Casimir bounds for Cr₁₀ as a 10-site fragment of the face-centred cubic lattice

All 10 sites are Cr³⁺ (s = 3/2). H = Σ J Sᵢ·Sⱼ over 14 bonds (model values, cm⁻¹):
J = 4 on 1–4, 1–5, 2–4, 2–8, 3–5, 3–10, 4–6, 4–8, 4–9, 5–7, 5–9, 5–10, 6–8, 7–10
Bound E₀, the lowest of its 1,048,576 energies, by splitting H into solvable pieces.

Bounds are rounded outwards (lower ones down, upper ones up). Gaps, the slack and its shares come from the printed numbers.

If H is a sum of pieces, E₀ is at least the sum of their lowest eigenvalues. S(A) sums the spins on the sites A, so S(A)² = Σ s(s+1) + 2Σ Sᵢ·Sⱼ. Two such spins of sizes a and b, coupled to c (written a ⊗ b → c), have S(A)·S(B) = [c(c+1) − a(a+1) − b(b+1)]/2. Images are under the 16 symmetries generated by (1 9), (3 7) and (2 3)(4 5)(6 7)(8 10).

Minimizing each bond, E₀ ≥ −14×4×(3/2)×(3/2 + 1) = −210. That would need S₄·S(1,2,6,8,9) = −5×3.75 = −18.75, below its minimum −12.75.

A star is a site with some of its neighbours. A linear program shares the couplings among stars:
  4 S₄·S(1,2,6,8,9) ≥ −4×(3/2)×(15/2 + 1) = −51; likewise S₅·S(1,3,7,9,10)
  4 S₈·S(2,6) ≥ −4×(3/2)×(3 + 1) = −24; likewise S₁₀·S(3,7)
So E₀ ≥ −2×51 − 2×24 = −150. No weights do better: ⟨Sᵢ·Sⱼ⟩ = −3 on 1–4, 1–5, 2–8, 3–10, 4–9, 5–9, 6–8, 7–10; −2.25 on 2–4, 3–5, 4–6, 4–8, 5–7, 5–10 obeys all such inequalities at this energy. But it makes S(2,4,8)² = 11.25 + 2×(−2×2.25 − 3) = −3.75, below its minimum 0.75.

Adding triangles:
  2 S₄·S(1,2,9) ≥ −2×(3/2)×(9/2 + 1) = −16.5; likewise S₄·S(1,6,9), S₅·S(1,3,9) and S₅·S(1,7,9)
  S(2,4,8)² ≥ (1/2)×(3/2) = 0.75; likewise S(3,5,10)², S(4,6,8)² and S(5,7,10)²
  2 S₈·S(2,6) ≥ −2×(3/2)×(3 + 1) = −12; likewise S₁₀·S(3,7)
Pairs in several pieces get their full J: 2×2 = 4 on 1–4, 2–4, 2–8, 4–8 (and pairs equivalent by symmetry). Subtract the squares' s(s+1) terms, 12×3.75 = 45. So E₀ ≥ −4×16.5 + 4×0.75 − 2×12 − 45 = −132. Bicliques such as S(1,9)·S(4,5) gain nothing.

S(A)², S(B)² and S(A)·S(B) commute, so mixed pieces are solvable too, bonded or not:
  4 S₄·S(1,2,6,8,9) + 0.6 S(1,2,6,8,9)² is least at 3/2 ⊗ 9/2 → 3: 4×(−8.25) + 0.6×24.75 = −18.15 [2 images]
  −1.2 S₁·S(2,6,8) + 0.4 S(2,6,8)² is least at 3/2 ⊗ 3/2 → 3: −1.2×2.25 + 0.4×3.75 = −1.2 [4 images]
  1.2 S₈·S(2,6) − 1.4 S(2,6)² is least at 3/2 ⊗ 3 → 3/2: 1.2×(−6) − 1.4×12 = −24 [2 images]
  −2.4 S₁·S₉ ≥ −2.4×(3/2)×(3/2) = −5.4
Pairs in several pieces get their full J: 1.2 − 1.2 = 0 on 1–2, 1–8; 2×1.2 − 2.4 = 0 on 1–9; 1.2 + 2×0.8 − 2.8 = 0 on 2–6; 2×1.2 + 2×0.8 = 4 on 2–8 (and pairs equivalent by symmetry). Subtract the squares' s(s+1) terms, 5.2×3.75 = 19.5. So E₀ ≥ −2×18.15 − 4×1.2 − 2×24 − 5.4 − 19.5 = −114.

Any state's mean energy bounds E₀ from above. A collinear state with 4, 5, 8, 10 down frustrates 4–8, 5–10 and gives −12×9 + 2×9 = −90. In a coupled state Sᵢ acts as gᵢS(A) (projection theorem), with g = 1 at first. Joining A to B adds the energy K times the product S(A)·S(B), where K = Σ J gᵢgⱼ over the bonds between them:
  Align S(1,9) to 3: g = 1/2.
  Align S(2,6) to 3: g = 1/2.
  Align S(3,7) to 3: g = 1/2.
  S(2,6) with S₈, 3 ⊗ 3/2 → 3/2: product (3.75 − 12 − 3.75)/2 = −6, K = 2×4×(1/2) = 4, energy −24; g scales by (12 − 6)/3.75 = 8/5 and −3/5.
  S(1,9) with S(2,6,8), 3 ⊗ 3/2 → 9/2: product (24.75 − 12 − 3.75)/2 = 4.5, K = 0, energy 0; g scales by (12 + 4.5)/24.75 = 2/3 and 1/3.
  S(1,2,6,8,9) with S₄, 9/2 ⊗ 3/2 → 3: product (12 − 24.75 − 3.75)/2 = −8.25, K = 2×4×(1/3) + 2×4×(4/15) + 4×(−1/5) = 4, energy −33; g scales by (24.75 − 8.25)/12 = 11/8 and −3/8.
  S(3,7) with S₁₀, 3 ⊗ 3/2 → 3/2: product (3.75 − 12 − 3.75)/2 = −6, K = 2×4×(1/2) = 4, energy −24; g scales by (12 − 6)/3.75 = 8/5 and −3/5.
  S(1,2,4,6,8,9) with S(3,7,10), 3 ⊗ 3/2 → 9/2: product (24.75 − 12 − 3.75)/2 = 4.5, K = 0, energy 0; g scales by (12 + 4.5)/24.75 = 2/3 and 1/3.
  S(1,2,3,4,6…10) with S₅, 9/2 ⊗ 3/2 → 3: product (12 − 24.75 − 3.75)/2 = −8.25, K = 2×4×(11/36) + 2×4×(4/15) + 4×(−1/5) = 34/9, energy −187/6.
So E₀ ≤ −2×24 − 33 − 187/6 = −673/6, with S = 3.

method | certified E₀ | relative gap to −113.250
14 bonds | ≥ −210.00 | 85%
+ 66 stars | ≥ −150.00 | 32%
+ 4 triangles | ≥ −132.00 | 17%
+ 3 bicliques | ≥ −132.00 | 17%
9 pieces as above | ≥ −114.00 | 0.66%
SDP, ⟨O†O⟩ ≥ 0 for O linear in the spins (14 moments, <0.1 s) | ≥ −150.01 | 32%
SDP, O quadratic (209 moments, 0.1 s) | ≥ −113.38 | 0.11%
collinear | ≤ −90.00 | 21%
coupled | ≤ −112.16 | 0.96%
matrix-product state (16 multiplets kept, S = 3, 0.7 s) | ≤ −113.250 | 0

Uncertified ⟨Sᵢ·Sⱼ⟩, averaged over images, in the matrix-product state (coupled state in brackets): −2.68 (−2.64) on 1–4, −2.24 (−2.20) on 2–4, −3.00 (−3.00) on 2–8, 1.68 (1.65) on 4–8. The last split's slack, −113.25 + 114 = 0.75, divides among its pieces by how far their means in that state (from unrounded correlations) exceed their minima:
piece | mean | minimum | share with images
−1.2 S₁·S(2,6,8) + 0.4 S(2,6,8)² | −1.088 | −1.2 | 60%
4 S₄·S(1,2,6,8,9) + 0.6 S(1,2,6,8,9)² | −17.999 | −18.15 | 40%
1.2 S₈·S(2,6) − 1.4 S(2,6)² | −24 | −24 | 0%
−2.4 S₁·S₉ | −5.4 | −5.4 | 0%